Exactly solvable pieces for the spin-1 Heisenberg model on a five-coordinated tetragonal net, J = (1/4, 1, 1)

Spins 1 sit on an infinite five-coordinated tetragonal net. Its 3D cell has eight sites (A1 to A8), and A6(1,0,0) is A6 shifted by (1,0,0) cells. Each cell's 20 bonds form three symmetry classes:
class 1, J₁ = 1/4: A1–A6, A1–A6(1,0,0), A2–A5, A2–A5(−1,0,0), A3–A4, A3–A4(0,1,0), A7–A8, A7–A8(0,1,0) (making chains)
class 2, J₂ = 1: A1–A8, A1–A8(0,0,−1), A2–A3, A2–A3(0,0,−1), A4–A6, A4–A6(0,0,1), A5–A7, A5–A7(0,0,−1) (making chains)
class 3, J₃ = 1: A1–A2, A3–A8(−1,1,0), A4–A7, A5–A6(1,1,0) (making dimers)
H = Σ J Sᵢ·Sⱼ counts each bond once, with ħ = 1. Bound the ground-state energy per site, e.

Decimal bounds are rounded outwards (lower ones down, upper ones up). Gaps and percentages come from the printed numbers.

Let cₖ be the mean of ⟨S·S⟩ over class k. The classes have 1, 1 and 1/2 bonds per site, so e = (1/4)c₁ + c₂ + (1/2)c₃. An operator inequality on a small piece, averaged over its symmetry copies, constrains c₁, c₂ and c₃ in any state. Minimizing e under such constraints gives a lower bound. A piece's sites are numbered as listed, and a sum of spins shares its letter with its quantum number.

Single bonds allow −2 ≤ c₁, c₂, c₃ ≤ 1, so e ≥ −7/2, with the optimum c = (−2, −2, −2).

Stars.
(a) On the three-arm star {A1, A2, A8, A8(0,0,−1)}, K = S₂+S₃+S₄ and T = S₁+K give S₁·K = (1/2)T(T+1) − (1/2)K(K+1) − 1, with minimum −4 at (K, T) = (3, 2) (next −3 at (2, 1), then −2 at (1, 0)). Its bonds 1–3, 1–4 (class 2) and 1–2 (class 3) give 2c₂ + c₃ ≥ −4, which the last optimum's −6 violates.
(b) On the four-arm star {A1, A2, A6, A8, A8(0,0,−1)}, K = S₂+S₃+S₄+S₅ and T = S₁+K give S₁·K = (1/2)T(T+1) − (1/2)K(K+1) − 1, with minimum −5 at (K, T) = (4, 3) (next −4 at (3, 2), then −3 at (2, 1)). Its bonds 1–3 (class 1), 1–4, 1–5 (class 2) and 1–2 (class 3) give c₁ + 2c₂ + c₃ ≥ −5, which the last optimum's −8 violates.
By (a) and (b), e = (1/4)(2c₂ + c₃) + (1/4)(c₁ + 2c₂ + c₃) ≥ −1 − 5/4 = −9/4, now at c = (−1, −1, −2).

Trial states give upper bounds.
Point the spins in a plane, with A1 at 0°, A2 at 180°, A3 at 15°, A4 at 270°, A5 at 285°, A6 at 105°, A7 at 90°, A8 at 195° in every cell. Then c₁ = cos 105°, c₂ = cos 165° and c₃ = cos 180°, so e ≤ −1.5306.
Put A2, A6, A7 and A8 down and A1, A3, A4 and A5 up in every cell. Then 4 of 8, 8 of 8 and 4 of 4 bonds are antiparallel, so c = (0, −1, −1) and e ≤ −3/2 = −1.5.
On each antiparallel bond of class 2 or 3, with i up and j down, now apply exp(−2iθ SˣᵢSʸⱼ), and write s = sin θ, u = cos θ. These gates commute, and a partner of spin S shortens a site's mean spin by u^(2S). Summing 2S over a site's partners gives m = 6. With g = uᵐ⁻¹, a gated bond's ⟨S·S⟩ is multiplied by gᵢgⱼ + s(gᵢ + gⱼ), and any other's by u^(2S) for each partner that its ends don't share:
  c₁ = 0
  c₂ = −u¹⁰ − 2su⁵
  c₃ = −u¹⁰ − 2su⁵
At s = 0.18, c ≈ (0, −1.1797, −1.1797) and e ≤ −1.7695.

Each row keeps the pieces above it, except in the last column. Gaps run from the exact fractions above to the −1.7695 of the gated state, relative to its magnitude.
pieces added | inequalities kept for these pieces (the strongest for each left side) | e ≥ | gap | e ≥ from these and single bonds
single bonds | 6 | −3.5000 | 98% | −3.5000
stars | 13 | −2.2500 | 27% | −2.2500
Of the inequalities kept in all rows together, eleven aren't printed above, as no bound in the table needs them.

So −2.2500 ≤ e ≤ −1.7695. The gated state leaves slack 0.4609 in (a) and 1.4609 in (b). Multiplied by 1/4 and 1/4, that is 24% and 76% of the gap of 0.4805. With e ≤ −1.7695, the inequalities above force c₁ ≤ 0.922; c₂ ≤ −0.269.

Varying J₃ alone also uses:
  2c₂ ≥ −3, from equal weights on the two-arm star {A1, A8, A8(0,0,−1)}
  c₁ + 2c₂ ≥ −4, from equal weights on the three-arm star {A1, A6, A8, A8(0,0,−1)}
The bound is then a broken line:
J₃ | optimal c | e ≥
0 to 1 | (−1, −3/2, −1) | −7/4 − (1/2)J₃
1 to 2 | (−1, −1, −2) | −5/4 − J₃